Exactly solvable pieces for the spin-1 Heisenberg model on a modulated triangular lattice, J = (1/3, 1, −3/4)

Spins 1 sit on an infinite triangular lattice with a periodic pattern of couplings. Its 2D cell has two sites (A1, A2), and A2(−1,0) is A2 shifted by (−1,0) cells. Each cell's six bonds form three symmetry classes:
class 1, J₁ = 1/3: A1–A2, A1–A2(−1,0) (making chains)
class 2, J₂ = 1: A1–A1(1,0), A2–A2(1,0) (making chains)
class 3, J₃ = −3/4: A1–A2(0,1), A1–A2(−1,1) (making chains)
H = Σ J Sᵢ·Sⱼ counts each bond once, with ħ = 1. Bound the ground-state energy per site, e.

Decimal bounds are rounded outwards (lower ones down, upper ones up). Gaps and percentages come from the printed numbers.

Let cₖ be the mean of ⟨S·S⟩ over class k. The classes have 1, 1 and 1 bonds per site, so e = (1/3)c₁ + c₂ − (3/4)c₃. An operator inequality on a small piece, averaged over its symmetry copies, constrains c₁, c₂ and c₃ in any state. Minimizing e under such constraints gives a lower bound. A piece's sites are numbered as listed, and a sum of spins shares its letter with its quantum number.

Single bonds allow −2 ≤ c₁, c₂, c₃ ≤ 1, so e ≥ −41/12, with the optimum c = (−2, −2, 1).

Stars.
(a) On the two-arm star {A1, A1(1,0), A1(−1,0)}, K = S₂+S₃ and T = S₁+K give S₁·K = (1/2)T(T+1) − (1/2)K(K+1) − 1, with minimum −3 at (K, T) = (2, 1) (next −2 at (1, 0), then −1 at (1, 1) and (2, 2)). Its two bonds of class 2 give 2c₂ ≥ −3, which the last optimum's −4 violates.
(b) On the three-arm star {A1, A2, A1(1,0), A1(−1,0)}, K = S₂+S₃+S₄ and T = S₁+K give S₁·K = (1/2)T(T+1) − (1/2)K(K+1) − 1, with minimum −4 at (K, T) = (3, 2) (next −3 at (2, 1), then −2 at (1, 0)). Its bonds 1–2 (class 1) and 1–3, 1–4 (class 2) give c₁ + 2c₂ ≥ −4, which the last optimum's −6 violates.
By c₃ ≤ 1, (a) and (b), e = (3/4)(−c₃) + (1/6)(2c₂) + (1/3)(c₁ + 2c₂) ≥ −3/4 − 1/2 − 4/3 = −31/12, now at c = (−1, −3/2, 1).

Simplices.
(c) On the triangle {A1, A2, A1(1,0)}, T = S₁+S₂+S₃ gives S₁·S₂ + S₁·S₃ + S₂·S₃ = (1/2)T(T+1) − 3, with minimum −3 at T = 0 (next −2 at 1, then 0 at 2). Its bonds 1–2, 2–3 (class 1) and 1–3 (class 2) give 2c₁ + c₂ ≥ −3, which the last optimum's −7/2 violates.
By c₃ ≤ 1, (a) and (c), e = (3/4)(−c₃) + (5/12)(2c₂) + (1/6)(2c₁ + c₂) ≥ −3/4 − 5/4 − 1/2 = −5/2, now at c = (−3/4, −3/2, 1).

Complete multipartite pieces gain nothing, as c = (−3/4, −3/2, 1) still satisfies all 3 inequalities kept for these pieces, which aren't listed here.

Pieces with weighted inner bonds.
(d) On the triangle {A1, A2(0,1), A2(−1,1)}, K = S₂+S₃ and T = S₁+K give −S₁·K + S₂·S₃ = −(1/2)T(T+1) + K(K+1) − 1, with minimum −2 at (K, T) = (0, 1) and (1, 2) (next −1 at (2, 3), then 0 at (1, 1)). Its bonds 2–3 (class 2) and 1–2, 1–3 (class 3), counted with their weights, give c₂ − 2c₃ ≥ −2, which the last optimum's −7/2 violates.
(e) On the 5-site piece {A1, A1(1,0), A1(−1,0), A2, A2(−1,0)}, K = S₄+S₅, L = S₂+S₃+K and T = S₁+L give S₁·L + S₄·S₅ = (1/2)T(T+1) − (1/2)L(L+1) + (1/2)K(K+1) − 3, with minimum −5 at (K, L, T) = (0, 2, 1) and (1, 3, 2) (next −4). Its bonds 1–4, 1–5 (class 1) and 1–2, 1–3, 4–5 (class 2) give 2c₁ + 3c₂ ≥ −5, which the last optimum's −6 violates.
By (a), (d) and (e), e = (1/16)(2c₂) + (3/8)(c₂ − 2c₃) + (1/6)(2c₁ + 3c₂) ≥ −3/16 − 3/4 − 5/6 = −85/48, now at c = (−1/4, −3/2, 1/4).

Trial states give upper bounds.
Point the spins in a plane, with A1 at 0°, A2 at 105°, and turn them by 210° and 180° per cell along the two axes. Then c₁ = cos 105°, c₂ = cos 150° and c₃ = cos 75°, so e ≤ −1.1464.
Put the whole cell up, reversing with each step along the first axis. Then 1 of 2, 2 of 2 and 1 of 2 bonds are antiparallel, so c = (0, −1, 0) and e ≤ −1.
On each antiparallel bond of class 2, with i up and j down, now apply exp(−2iθ SˣᵢSʸⱼ), and write s = sin θ, u = cos θ. These gates commute, and a partner of spin S shortens a site's mean spin by u^(2S). Summing 2S over a site's partners gives m = 4. With g = uᵐ⁻¹, a gated bond's ⟨S·S⟩ is multiplied by gᵢgⱼ + s(gᵢ + gⱼ), and any other's by u^(2S) for each partner that its ends don't share:
  c₁ = 0
  c₂ = −u⁶ − 2su³
  c₃ = 0
At s = 0.27, c ≈ (0, −1.278896, 0) and e ≤ −1.2788.
Or isolate the bonds {A1, A1(1,0)} and {A2, A2(1,0)}, repeated by (2,0) and (0,1). Rotation-averaged ground states make all other bonds vanish. So e ≤ (−2 × 2)/4 = −1.

Each row keeps the pieces above it, except in the last column. Gaps run from the exact fractions above to the −1.2788 of the gated state, relative to its magnitude.
pieces added | inequalities kept for these pieces (the strongest for each left side) | e ≥ | gap | e ≥ from these and single bonds
single bonds | 6 | −3.4167 | 167% | −3.4167
stars | 16 | −2.5834 | 102% | −2.5834
simplices | 2 | −2.5000 | 95% | −2.9167
complete multipartite pieces | 3 | −2.5000 | 95% | −3.0834
pieces with weighted inner bonds | 122 | −1.7709 | 38% | −1.8021
The last column also rests on:
  2c₁ + 2c₂ ≥ −6, from equal weights on the square {A1, A2, A1(1,0), A2(−1,0)} (opposite corners first)
  −2c₁ + c₂ ≥ −2, from weights 1 (2–3) and −1 (1–2, 1–3) on the triangle {A1, A2, A2(−1,0)}
  for simplices, e = (5/6)c₂ + (3/4)(−c₃) + (1/6)(2c₁ + c₂) ≥ −5/3 − 3/4 − 1/2 = −35/12
  for complete multipartite pieces, e = (2/3)c₂ + (3/4)(−c₃) + (1/6)(2c₁ + 2c₂) ≥ −4/3 − 3/4 − 1 = −37/12
  for pieces with weighted inner bonds, e = (1/32)(−2c₁ + c₂) + (3/8)(c₂ − 2c₃) + (19/96)(2c₁ + 3c₂) ≥ −1/16 − 3/4 − 95/96 = −173/96
Of the inequalities kept in all rows together, 136 aren't printed above, as no bound in the table needs them.

So −1.7709 ≤ e ≤ −1.2788. The gated state leaves slack 0.4422 in (a), 0.7211 in (d) and 1.1633 in (e). Multiplied by 1/16, 3/8 and 1/6, that is 6%, 55% and 39% of the gap of 0.4921. With e ≤ −1.2788, single bonds and the lettered inequalities force c₁ ≥ −1.469; −1.500 ≤ c₂ ≤ −0.062; −0.407 ≤ c₃ ≤ 0.969.

Varying J₃ alone also uses:
  c₂ − 4c₃ ≥ −3, from weights 1 (2–3) and −2 (1–2, 1–3) on the triangle {A1, A2(0,1), A2(−1,1)}
  6c₁ + 4c₂ ≥ −8, from weights 2 (1–2, 1–3, 1–4, 1–5) and 1 (2–3, 4–5) on the bow tie {A1, A2, A1(1,0), A1(−1,0), A2(−1,0)}
The bound is then a broken line:
J₃ | optimal c | e ≥
−2 to −14/9 | (−2/3, −1, 1/2) | −11/9 + (1/2)J₃
−14/9 to −1 | (−2/5, −7/5, 3/10) | −23/15 + (3/10)J₃
−1 to 0 | (−1/4, −3/2, 1/4) | −19/12 + (1/4)J₃